Partition function of an Ising model with couplings of both signs on a 3×3 square grid

Spins σ = ±1 on sites a to i have H = −ΣJσσ′ over 12 bonds.
J = 1: bc, de, eh, fi, hi
J = −1: ad, gh
J = 3: be, cf, ef
J = −3: ab, dg
Bound ln Z at kT = 2.

Bounds are rounded outwards (lower ones down, upper ones up), and the gaps between them come from the printed numbers.

As a trial state, keep only the tree ab, be, cf, de, dg, ef, eh, hi. Correlations multiply along it, with t₁ = tanh(1/2) = 0.4621 and t₃ = tanh(3/2) = 0.9051, so the other bonds' J⟨σσ⟩ are: ad via be, t₁t₃²; bc via ef, t₃³; fi via eh, t₁²t₃; gh via de, t₁²t₃. Gibbs–Bogoliubov adds (2t₁²t₃ + t₁t₃² + t₃³)/T to 9 ln 2 + 5 ln cosh(3/2) + 3 ln cosh(1/2), so ln Z ≥ 11.629. Retuning the tree's correlations gives 12.016, with de moving most, to 0.88.

If a random tree contains each bond with probability ρ, then H is the mean of tree models with couplings J/ρ, and convexity bounds ln Z from above. With the two trees
ab, ad, be, cf, dg, ef, eh, fi
ab, bc, be, cf, de, dg, gh, hi
equally likely, ln Z ≤ 9 ln 2 + 4 ln cosh(3/2) + (7/2) ln cosh(1) + (1/2) ln cosh(3) ≤ 12.333. Weighting all spanning trees by Π|J| makes ρ = |J| times the effective resistance: it runs from 289/608 on bc to 531/608 on dg. The unrounded values give 12.432.

Any n sites can hold Σρ ≤ n − 1, and within that limit the best ρ evens out |J|/ρ. Taking the densest part each time, and then contracting it, gives the bonds among b, c, e, f, with Σ|J| = 10 for three tree bonds; then ab, with Σ|J| = 3 for one tree bond; then dg, with Σ|J| = 3 for one tree bond; then the rest, with Σ|J| = 6 for three tree bonds. So ln Z ≤ 9 ln 2 + 3 ln cosh(5/3) + 2 ln cosh(3/2) + 3 ln cosh(1) ≤ 12.277, whatever the signs.

Splitting Z by the relative signs of some spins merges them into one, which feels the sum of their fields. Each line bounds one branch's ln Z with its own best ρ, after any constant ΣJσσ′/T among the merged spins.
e = i: field 3b + d + 4f + 2h; 8 ln 2 + ln cosh(2) + 2 ln cosh(7/4) + 2 ln cosh(3/2) + 2 ln cosh(5/4) ≤ 12.026
e = −i: field 3b + d + 2f; 8 ln 2 + 5 ln cosh(3/2) + ln cosh(1) + ln cosh(1/2) ≤ 10.377
e = i = a: field 4f + 2h; 7 ln 2 + ln cosh(2) + 2 ln cosh(3/2) + ln cosh(1) + 2 ln cosh(1/2) ≤ 8.5620
e = i = −a: field 6b + 2d + 4f + 2h; 7 ln 2 + ln cosh(3) + 2 ln cosh(2) + ln cosh(3/2) + 2 ln cosh(5/4) ≤ 11.9383
e = −i = a: field 2f; 7 ln 2 + 2 ln cosh(3/2) + ln cosh(1) + 2 ln cosh(1/2) ≤ 7.2370
e = −i = −a: field 6b + 2d + 2f; 7 ln 2 + ln cosh(3) + 3 ln cosh(3/2) + ln cosh(1) + ln cosh(1/2) ≤ 10.2816
e = i = a = g: field −3d + 4f + h; 6 ln 2 + ln cosh(2) + 2 ln cosh(3/2) + 2 ln cosh(1/2) ≤ 7.43500
e = i = a = −g: field 3d + 4f + 3h; 6 ln 2 + ln cosh(2) + 3 ln cosh(3/2) + ln cosh(1/2) ≤ 8.17033
e = i = −a = g: field 6b − d + 4f + h; 6 ln 2 + ln cosh(3) + 2 ln cosh(2) + 2 ln cosh(1/2) ≤ 9.35845
e = i = −a = −g: field 6b + 5d + 4f + 3h; 6 ln 2 + ln cosh(3) + ln cosh(5/2) + 2 ln cosh(2) + ln cosh(3/2) ≤ 11.78723
e = −i = a = g: field −3d + 2f − h; 6 ln 2 + 2 ln cosh(3/2) + ln cosh(1) + 2 ln cosh(1/2) ≤ 6.54378
e = −i = a = −g: field 3d + 2f + h; 6 ln 2 + 2 ln cosh(3/2) + ln cosh(1) + 2 ln cosh(1/2) ≤ 6.54378
e = −i = −a = g: field 6b − d + 2f − h; 6 ln 2 + ln cosh(3) + 2 ln cosh(3/2) + 2 ln cosh(1/2) ≤ 8.41933
e = −i = −a = −g: field 6b + 5d + 2f + h; 6 ln 2 + ln cosh(3) + ln cosh(5/2) + 2 ln cosh(3/2) + ln cosh(1/2) ≤ 10.11278
The table sums Z over these branches and those of further splits, giving each its own retuned tree for the lower bound. The spins are picked greedily for the upper bound, in an untimed search. Gaps are relative to ln Z − 9 ln 2, which by enumeration is 5.843.
spins merged | ln Z ≥ | ln Z ≤ | gap | time
ei | 12.057 | 12.202 | 2.5% | 0.06 s
eia | 12.067 | 12.149 | 1.4% | 0.09 s
eiag | 12.079 | 12.095 | 0.27% | 0.1 s
eiagc | 12.081 | 12.082 | 0.017% | 0.03 s

Of four rings of 4 bonds, none is frustrated. Enumeration gives the levels −22 (×2), −18 (×2), −16 (×6), −14 (×10), … and ln Z = 12.081. Bethe's choice ρ = 1 gives 11.356, which the bounds already show to be too low. At other temperatures, without branching, ln Z is bounded as follows.
T | tree ≥ | exact | reweighted ≤
8 | 6.61 | 6.65 | 6.73
4 | 7.76 | 7.86 | 8.06
1 | 22.71 | 22.72 | 22.76
1/2 | 44.69 | 44.69 | 44.70